Shifting the density of five strictly correlated atoms on 9 sites of a square lattice

A finite lattice model has five atoms, at most one per site. The sites are A (0,0), B (1,0), C (3,0), D (4,0), E (3,1), F (4,1), G (5,1), H (3,2), J (4,2):

  A B   C D
        E F G
        H J

The soft-core pair energy 100/(1 + r⁶/64) is rounded to w = 98, 89, 50, 34, 11, 8, 6, 3, 2, 1, 1, 0 at squared distances r² = 1, 2, 4, 5, 8, 9, 10, 13, 16, 17, 20, 26. For 0 ≤ x ≤ 0.9 the mean occupations are ρ = A 0.1 + x, B 0.2, C 0.4, D 0.4, E 0.6, F 1 − x, G 0.6, H 0.8, J 0.9. A plan is a mixture of configurations (lists of occupied sites) with these means, and V(x) is the least mean repulsion of any plan.

The pair energies are
   B  C  D  E  F  G  H  J
A 98  8  2  6  1  0  3  1
B    50  8 34  6  1 11  3
C       98 98 89 34 50 34
D          89 98 89 34 50
E             98 50 98 89
F                98 89 98
G                   34 89
H                      98

Lower bounds. For a potential u on the sites, let c be the least of repulsion minus summed u over the 126 configurations. Averaging over a plan gives V(x) ≥ c + Σ u_i ρ_i(x), a line of slope u_A − u_F. Each u below is optimal at the stated x, and a configuration that attains c is in brackets.
1. At x = 0, u = (0, 29, 247, 260, 375, 414, 260, 311, 364) has c = 477 − 1360 = −883 (AEFGH) and Σuρ = 1580 − 414x, so V ≥ 697 − 414x.
2. At x = 0.9, u = (0, 18, 63, 111, 180, 179, 109, 122, 174) has c = 365 − 482 = −117 (ABDFJ) and Σuρ = 679.8 − 179x, so V ≥ 562.8 − 179x.
3. Lines 1 and 2 cross at x ≈ 0.57, where u = (0, 21, 206, 251, 323, 327, 249, 265, 318) has c = 409 − 1096 = −687 (ACEGJ) and Σuρ = 1355.4 − 327x, so V ≥ 668.4 − 327x.
4. Lines 1 and 3 cross at x ≈ 0.33, where u = (0, 21, 241, 251, 323, 362, 249, 265, 318) has c = 522 − 1244 = −722 (ACEFJ) and Σuρ = 1404.4 − 362x, so V ≥ 682.4 − 362x.
5. Lines 2 and 3 cross at x ≈ 0.71, where u = (0, 21, 74, 119, 191, 195, 117, 133, 186) has c = 434 − 593 = −159 (ABEFJ) and Σuρ = 735 − 195x, so V ≥ 576 − 195x.
6. Lines 1 and 4 cross at x ≈ 0.28, where u = (0, 21, 241, 287, 367, 406, 285, 309, 362) has c = 532 − 1422 = −890 (ADEFJ) and Σuρ = 1585.6 − 406x, so V ≥ 695.6 − 406x.
7. Lines 2 and 5 cross at x ≈ 0.83, where u = (0, 18, 67, 115, 184, 187, 113, 126, 178) has c = 365 − 498 = −133 (ABDFJ) and Σuρ = 702.6 − 187x, so V ≥ 569.6 − 187x.
8. Lines 1 and 6 cross at x ≈ 0.18, where u = (0, 27, 247, 260, 373, 412, 258, 309, 362) has c = 532 − 1407 = −875 (ADEFJ) and Σuρ = 1571.8 − 412x, so V ≥ 696.8 − 412x.

Upper bounds. At both ends, and wherever the highest line changes, a plan attains it:
x = 0: 0.2 BDFHJ + 0.2 CEFGJ + 0.2 CFGHJ + 0.2 DEFHJ + 0.1 AEFGH + 0.1 EFGHJ costs 0.2·495 + 0.2·777 + 0.2·713 + 0.2·841 + 0.1·477 + 0.1·841 = 697.
Lines 1 and 8, x = 0.2/2 = 0.1: 0.2 BDFHJ + 0.2 CFGHJ + 0.2 DEFHJ + 0.1 AEFGH + 0.1 AEFGJ + 0.1 CEFGJ + 0.1 CEGHJ costs 0.2·495 + 0.2·713 + 0.2·841 + 0.1·477 + 0.1·530 + 0.1·777 + 0.1·674 = 655.6.
Lines 8 and 6, x = 1.2/6 = 0.2: 0.2 BDFHJ + 0.2 CEGHJ + 0.2 CFGHJ + 0.1 ADEFJ + 0.1 AEFGH + 0.1 AEFGJ + 0.1 DEFHJ costs 0.2·495 + 0.2·674 + 0.2·713 + 0.1·532 + 0.1·477 + 0.1·530 + 0.1·841 = 614.4.
Lines 6 and 4, x = 13.2/44 = 0.3: 0.3 CEGHJ + 0.2 BDFHJ + 0.1 ADEFJ + 0.1 ADFHJ + 0.1 AEFGH + 0.1 AEFGJ + 0.1 CFGHJ costs 0.3·674 + 0.2·495 + 0.1·532 + 0.1·474 + 0.1·477 + 0.1·530 + 0.1·713 = 573.8.
Lines 4 and 3, x = 14/35 = 0.4: 0.3 CEGHJ + 0.2 BDFHJ + 0.1 ACGHJ + 0.1 ADEFJ + 0.1 ADFHJ + 0.1 AEFGH + 0.1 AEFGJ costs 0.3·674 + 0.2·495 + 0.1·351 + 0.1·532 + 0.1·474 + 0.1·477 + 0.1·530 = 537.6.
Lines 3 and 5, x = 92.4/132 = 0.7: 0.2 ACEGJ + 0.2 ACGHJ + 0.2 ADEHJ + 0.2 BDFHJ + 0.1 AEFGH + 0.1 AEGHJ costs 0.2·409 + 0.2·351 + 0.2·470 + 0.2·495 + 0.1·477 + 0.1·468 = 439.5.
Lines 5 and 7, x = 6.4/8 = 0.8: 0.3 ACGHJ + 0.3 ADEHJ + 0.1 ABEFJ + 0.1 ACEGJ + 0.1 AEFGH + 0.1 BDGHJ costs 0.3·351 + 0.3·470 + 0.1·434 + 0.1·409 + 0.1·477 + 0.1·417 = 420.
Lines 7 and 2, x = 6.8/8 = 0.85: 0.35 ACGHJ + 0.25 ADEHJ + 0.15 ABEFJ + 0.1 ADEGH + 0.05 ACEGJ + 0.05 AEGHJ + 0.05 BDGHJ costs 0.35·351 + 0.25·470 + 0.15·434 + 0.1·405 + 0.05·409 + 0.05·468 + 0.05·417 = 410.65.
x = 0.9: 0.3 ACGHJ + 0.2 ADEHJ + 0.1 ABDHJ + 0.1 ABEFJ + 0.1 ACEGJ + 0.1 ADEGH + 0.1 AEGHJ costs 0.3·351 + 0.2·470 + 0.1·308 + 0.1·434 + 0.1·409 + 0.1·405 + 0.1·468 = 401.7.
Mixing neighbouring plans attains it in between, so V is exact throughout. Its greatest sag below its end-to-end chord is 28.16, and relative to that the largest gap was 75% with 2 lines, 8.9% with 3, 6.3% with 4, 3.0% with 5, 0.71% with 6 and 0.53% with 7.

At a kink two potentials are optimal, so their difference stops a combination of counts n from fluctuating:
x | slope | in every optimal plan
0.1 | −414 → −412 | n(ACD) = 1
0.2 | −412 → −406 | 11n(DG) + 2n(AHJ) = 15
0.3 | −406 → −362 | 11n(ABC) + 2n(DG) = 13
0.4 | −362 → −327 | n(CF) = 1
0.7 | −327 → −195 | n(AB) = 1
0.8 | −195 → −187 | 7n(A) + 4n(B) + 3n(DG) − n(FJ) = 9
0.85 | −187 → −179 | n(AB) − n(F) = 1
For any bias b between −327 and −195, V(x) − bx is least at x = 0.7.